Bazley against Temple for masses 1, 1 and 50 and charges −1, −1 and 4

In the 3D continuum (ħ = 1), three particles with masses 1, 1 and 50 and charges −1, −1 and 4 have
H = p₁²/2 + p₂²/2 + p₃²/100 + 1/r₁₂ − 4/r₁₃ − 4/r₂₃.
E is the bottom of the spectrum at zero total momentum, with no exchange symmetry imposed.

Final and intermediate bounds are rounded outwards (lower ones down, upper ones up). Gaps come from the printed bounds.

1. Bazley's projection. Dropping p₃²/100 leaves the masses 1 and 1 around a fixed centre. Without 1/r₁₂ the ground state is exp(−4r₁₃ − 4r₂₃), at −8 − 8 = −16, and the next level is 6 higher. That alone gives E ≥ −16. The bare ground state has ⟨r₁₂⟩ = 35/(16·4) = 35/64, so by Cauchy–Schwarz 1/r₁₂ is at least 1/(35/64) times its projector. That lifts this one state and leaves the next level where it is.
E ≥ −16 + min(1/(35/64), 6) = −496/35 ≥ −14.172. It also shows that H's second level is at least −10.

2. Unscreened exponents. For ψ = exp(−3.92r₁₃ − 3.92r₂₃),
Hψ/ψ = −15.673728 − 0.0016/r₁₃ − 0.0016/r₂₃ + 1/r₁₂ − 0.307328·cos θ, with θ the angle at 3.
1/r₁₃ has mean and standard deviation 3.92, and 1/r₂₃ has 3.92; cos θ has mean 0 and variance 1/3. These are independent.
⟨1/r₁₂⟩ = 5·3.92/8 = 2.45
⟨1/r₁₂²⟩ = 2·3.92²/3 ≈ 10.2443, so Var(1/r₁₂) ≈ 4.2418
⟨1/(r₁₂r₁₃)⟩ = ⟨1/(r₁₂r₂₃)⟩ = 3·3.92²/4 = 11.5248, so each covariance is about 1.9208
⟨cos θ/r₁₂⟩ = 3.92/8 = 0.49
H's mean is −15.673728 − 0.0016·3.92 − 0.0016·3.92 + 2.45, between −13.237 and −13.236, so E ≤ −13.236. Its variance, about (0.0016·3.92)² + (0.0016·3.92)² + 0.307328²/3 + 4.2418 − 0.0032·1.9208 − 0.0032·1.9208 − 0.614656·0.49, is at most 3.960.
Temple's inequality, mean − variance/(second level − mean), gives E ≥ −13.237 − 3.960/(13.236 − 10) ≥ −14.461.

3. Screened exponents. For ψ = exp(−3.6r₁₃ − 3.6r₂₃),
Hψ/ψ = −13.2192 − 0.328/r₁₃ − 0.328/r₂₃ + 1/r₁₂ − 0.2592·cos θ.
1/r₁₃ has mean and standard deviation 3.6, and 1/r₂₃ has 3.6.
⟨1/r₁₂⟩ = 5·3.6/8 = 2.25
⟨1/r₁₂²⟩ = 2·3.6²/3 = 8.64, so Var(1/r₁₂) ≈ 3.5775
⟨1/(r₁₂r₁₃)⟩ = ⟨1/(r₁₂r₂₃)⟩ = 3·3.6²/4 = 9.72, so each covariance is about 1.62
⟨cos θ/r₁₂⟩ = 3.6/8 = 0.45
H's mean is −13.2192 − 0.328·3.6 − 0.328·3.6 + 2.25, between −13.331 and −13.330, so E ≤ −13.330. Its variance, about (0.328·3.6)² + (0.328·3.6)² + 0.2592²/3 + 3.5775 − 0.656·1.62 − 0.656·1.62 − 0.5184·0.45, is at most 4.030.
Temple's inequality gives E ≥ −13.331 − 4.030/(13.330 − 10) ≥ −14.542.

4. Retuned exponents, aimed at Temple's bound. For ψ = exp(−3.8r₁₃ − 3.8r₂₃),
Hψ/ψ = −14.7288 − 0.124/r₁₃ − 0.124/r₂₃ + 1/r₁₂ − 0.2888·cos θ.
1/r₁₃ has mean and standard deviation 3.8, and 1/r₂₃ has 3.8.
⟨1/r₁₂⟩ = 5·3.8/8 = 2.375
⟨1/r₁₂²⟩ = 2·3.8²/3 ≈ 9.62667, so Var(1/r₁₂) ≈ 3.9860
⟨1/(r₁₂r₁₃)⟩ = ⟨1/(r₁₂r₂₃)⟩ = 3·3.8²/4 = 10.83, so each covariance is about 1.805
⟨cos θ/r₁₂⟩ = 3.8/8 = 0.475
H's mean is −14.7288 − 0.124·3.8 − 0.124·3.8 + 2.375, between −13.297 and −13.296, so E ≤ −13.296. Its variance, about (0.124·3.8)² + (0.124·3.8)² + 0.2888²/3 + 3.9860 − 0.248·1.805 − 0.248·1.805 − 0.5776·0.475, is at most 3.289.
Temple's inequality gives E ≥ −13.297 − 3.289/(13.296 − 10) ≥ −14.295.

Result: −14.172 ≤ E ≤ −13.330. Relative to the trial state's total binding, 13.330, the gaps are 20.0% (no repulsion), 6.3% (Bazley), 8.5% (Temple, unscreened exponents), 9.1% (Temple, screened exponents) and 7.2% (Temple, retuned exponents). A large basis gives −13.381 (uncertified), 0.791 above the lower bound and 0.051 below the upper. By Eckart's inequality, the ground state's weight in exp(−3.6r₁₃ − 3.6r₂₃) is at least (13.330 − 10)/(14.172 − 10) ≥ 0.79.

Second case. Three particles with masses 1, 1 and 200 and charges −1, −1 and 4 have
H = p₁²/2 + p₂²/2 + p₃²/400 + 1/r₁₂ − 4/r₁₃ − 4/r₂₃.

1. Bazley's projection. Dropping p₃²/400 leaves the masses 1 and 1 around a fixed centre. Without 1/r₁₂ the ground state is exp(−4r₁₃ − 4r₂₃), at −8 − 8 = −16, and the next level is 6 higher. That alone gives E ≥ −16. The bare ground state has ⟨r₁₂⟩ = 35/(16·4) = 35/64, so by Cauchy–Schwarz 1/r₁₂ is at least 1/(35/64) times its projector.
E ≥ −16 + min(1/(35/64), 6) = −496/35 ≥ −14.172. It also shows that H's second level is at least −10.

2. Unscreened exponents. For ψ = exp(−3.98r₁₃ − 3.98r₂₃),
Hψ/ψ = −15.919602 − 0.0001/r₁₃ − 0.0001/r₂₃ + 1/r₁₂ − 0.079202·cos θ, with θ the angle at 3.
1/r₁₃ has mean and standard deviation 3.98, and 1/r₂₃ has 3.98; cos θ has mean 0 and variance 1/3. These are independent.
⟨1/r₁₂⟩ = 5·3.98/8 = 2.4875
⟨1/r₁₂²⟩ = 2·3.98²/3 ≈ 10.5603, so Var(1/r₁₂) ≈ 4.3726
⟨1/(r₁₂r₁₃)⟩ = ⟨1/(r₁₂r₂₃)⟩ = 3·3.98²/4 = 11.8803, so each covariance is about 1.9801
⟨cos θ/r₁₂⟩ = 3.98/8 = 0.4975
H's mean is −15.919602 − 0.0001·3.98 − 0.0001·3.98 + 2.4875, between −13.433 and −13.432, so E ≤ −13.432. Its variance, about (0.0001·3.98)² + (0.0001·3.98)² + 0.079202²/3 + 4.3726 − 0.0002·1.9801 − 0.0002·1.9801 − 0.158404·0.4975, is at most 4.296.
Temple's inequality, mean − variance/(second level − mean), gives E ≥ −13.433 − 4.296/(13.432 − 10) ≥ −14.685.

3. Screened exponents. For ψ = exp(−3.7r₁₃ − 3.7r₂₃),
Hψ/ψ = −13.75845 − 0.2815/r₁₃ − 0.2815/r₂₃ + 1/r₁₂ − 0.06845·cos θ.
1/r₁₃ has mean and standard deviation 3.7, and 1/r₂₃ has 3.7.
⟨1/r₁₂⟩ = 5·3.7/8 = 2.3125
⟨1/r₁₂²⟩ = 2·3.7²/3 ≈ 9.126667, so Var(1/r₁₂) ≈ 3.77901
⟨1/(r₁₂r₁₃)⟩ = ⟨1/(r₁₂r₂₃)⟩ = 3·3.7²/4 = 10.2675, so each covariance is about 1.71125
⟨cos θ/r₁₂⟩ = 3.7/8 = 0.4625
H's mean is −13.75845 − 0.2815·3.7 − 0.2815·3.7 + 2.3125, between −13.530 and −13.529, so E ≤ −13.529. Its variance, about (0.2815·3.7)² + (0.2815·3.7)² + 0.06845²/3 + 3.77901 − 0.563·1.71125 − 0.563·1.71125 − 0.1369·0.4625, is at most 3.961.
Temple's inequality gives E ≥ −13.530 − 3.961/(13.529 − 10) ≥ −14.653.

4. Retuned exponents, aimed at Temple's bound. For ψ = exp(−3.84r₁₃ − 3.84r₂₃),
Hψ/ψ = −14.819328 − 0.1408/r₁₃ − 0.1408/r₂₃ + 1/r₁₂ − 0.073728·cos θ.
1/r₁₃ has mean and standard deviation 3.84, and 1/r₂₃ has 3.84.
⟨1/r₁₂⟩ = 5·3.84/8 = 2.4
⟨1/r₁₂²⟩ = 2·3.84²/3 = 9.8304, so Var(1/r₁₂) ≈ 4.0704
⟨1/(r₁₂r₁₃)⟩ = ⟨1/(r₁₂r₂₃)⟩ = 3·3.84²/4 = 11.0592, so each covariance is about 1.8432
⟨cos θ/r₁₂⟩ = 3.84/8 = 0.48
H's mean is −14.819328 − 0.1408·3.84 − 0.1408·3.84 + 2.4, between −13.501 and −13.500, so E ≤ −13.500. Its variance, about (0.1408·3.84)² + (0.1408·3.84)² + 0.073728²/3 + 4.0704 − 0.2816·1.8432 − 0.2816·1.8432 − 0.147456·0.48, is at most 3.548.
Temple's inequality gives E ≥ −13.501 − 3.548/(13.500 − 10) ≥ −14.515.

Result: −14.172 ≤ E ≤ −13.529. Relative to the trial state's total binding, 13.529, the gaps are 18.3% (no repulsion), 4.8% (Bazley), 8.5% (Temple, unscreened exponents), 8.3% (Temple, screened exponents) and 7.3% (Temple, retuned exponents). A large basis gives −13.586 (uncertified). By Eckart's inequality, the ground state's weight in exp(−3.7r₁₃ − 3.7r₂₃) is at least (13.529 − 10)/(14.172 − 10) ≥ 0.84.

Third case. Bazley against Temple for masses 1, 1 and ∞ and charges −1, −1 and 4. Three particles with masses 1, 1 and ∞ and charges −1, −1 and 4 have
H = p₁²/2 + p₂²/2 + 1/r₁₂ − 4/r₁₃ − 4/r₂₃.
E is the bottom of the spectrum, with particle 3 fixed, with no exchange symmetry imposed.

1. Bazley's projection. Without 1/r₁₂ the ground state is exp(−4r₁₃ − 4r₂₃), at −8 − 8 = −16, and the next level is 6 higher. That alone gives E ≥ −16. The bare ground state has ⟨r₁₂⟩ = 35/(16·4) = 35/64, so by Cauchy–Schwarz 1/r₁₂ is at least 1/(35/64) times its projector.
E ≥ −16 + min(1/(35/64), 6) = −496/35 ≥ −14.172. It also shows that H's second level is at least −10.

2. Unscreened exponents. For ψ = exp(−4r₁₃ − 4r₂₃),
Hψ/ψ = −16 + 1/r₁₂.
1/r₁₃ has mean and standard deviation 4, and 1/r₂₃ has 4, independently.
⟨1/r₁₂⟩ = 5·4/8 = 2.5
⟨1/r₁₂²⟩ = 2·4²/3 ≈ 10.6667, so Var(1/r₁₂) ≈ 4.4167
⟨1/(r₁₂r₁₃)⟩ = ⟨1/(r₁₂r₂₃)⟩ = 3·4²/4 = 12, so each covariance is about 2
H's mean is −16 + 2.5, or −13.5, so E ≤ −13.5. Its variance, about 4.4167, is at most 4.417.
Temple's inequality, mean − variance/(second level − mean), gives E ≥ −13.5 − 4.417/(13.5 − 10) = −14.762.

3. Screened exponents. For ψ = exp(−3.7r₁₃ − 3.7r₂₃),
Hψ/ψ = −13.69 − 0.3/r₁₃ − 0.3/r₂₃ + 1/r₁₂.
1/r₁₃ has mean and standard deviation 3.7, and 1/r₂₃ has 3.7, independently.
⟨1/r₁₂⟩ = 5·3.7/8 = 2.3125
⟨1/r₁₂²⟩ = 2·3.7²/3 ≈ 9.12667, so Var(1/r₁₂) ≈ 3.7790
⟨1/(r₁₂r₁₃)⟩ = ⟨1/(r₁₂r₂₃)⟩ = 3·3.7²/4 = 10.2675, so each covariance is about 1.7113
H's mean is −13.69 − 0.3·3.7 − 0.3·3.7 + 2.3125, between −13.598 and −13.597, so E ≤ −13.597. Its variance, about (0.3·3.7)² + (0.3·3.7)² + 3.7790 − 0.6·1.7113 − 0.6·1.7113, is at most 4.190.
Temple's inequality gives E ≥ −13.598 − 4.190/(13.597 − 10) ≥ −14.763.

4. Retuned exponents, aimed at Temple's bound. For ψ = exp(−3.86r₁₃ − 3.86r₂₃),
Hψ/ψ = −14.8996 − 0.14/r₁₃ − 0.14/r₂₃ + 1/r₁₂.
1/r₁₃ has mean and standard deviation 3.86, and 1/r₂₃ has 3.86, independently.
⟨1/r₁₂⟩ = 5·3.86/8 = 2.4125
⟨1/r₁₂²⟩ = 2·3.86²/3 ≈ 9.933067, so Var(1/r₁₂) ≈ 4.11291
⟨1/(r₁₂r₁₃)⟩ = ⟨1/(r₁₂r₂₃)⟩ = 3·3.86²/4 = 11.1747, so each covariance is about 1.86245
H's mean is −14.8996 − 0.14·3.86 − 0.14·3.86 + 2.4125, between −13.568 and −13.567, so E ≤ −13.567. Its variance, about (0.14·3.86)² + (0.14·3.86)² + 4.11291 − 0.28·1.86245 − 0.28·1.86245, is at most 3.655.
Temple's inequality gives E ≥ −13.568 − 3.655/(13.567 − 10) ≥ −14.593.

Result: −14.172 ≤ E ≤ −13.597. Relative to the trial state's total binding, 13.597, the gaps are 17.7% (no repulsion), 4.2% (Bazley), 8.6% (Temple, unscreened exponents), 8.6% (Temple, screened exponents) and 7.3% (Temple, retuned exponents). A large basis gives −13.656 (uncertified). By Eckart's inequality, the ground state's weight in exp(−3.7r₁₃ − 3.7r₂₃) is at least (13.597 − 10)/(14.172 − 10) ≥ 0.86.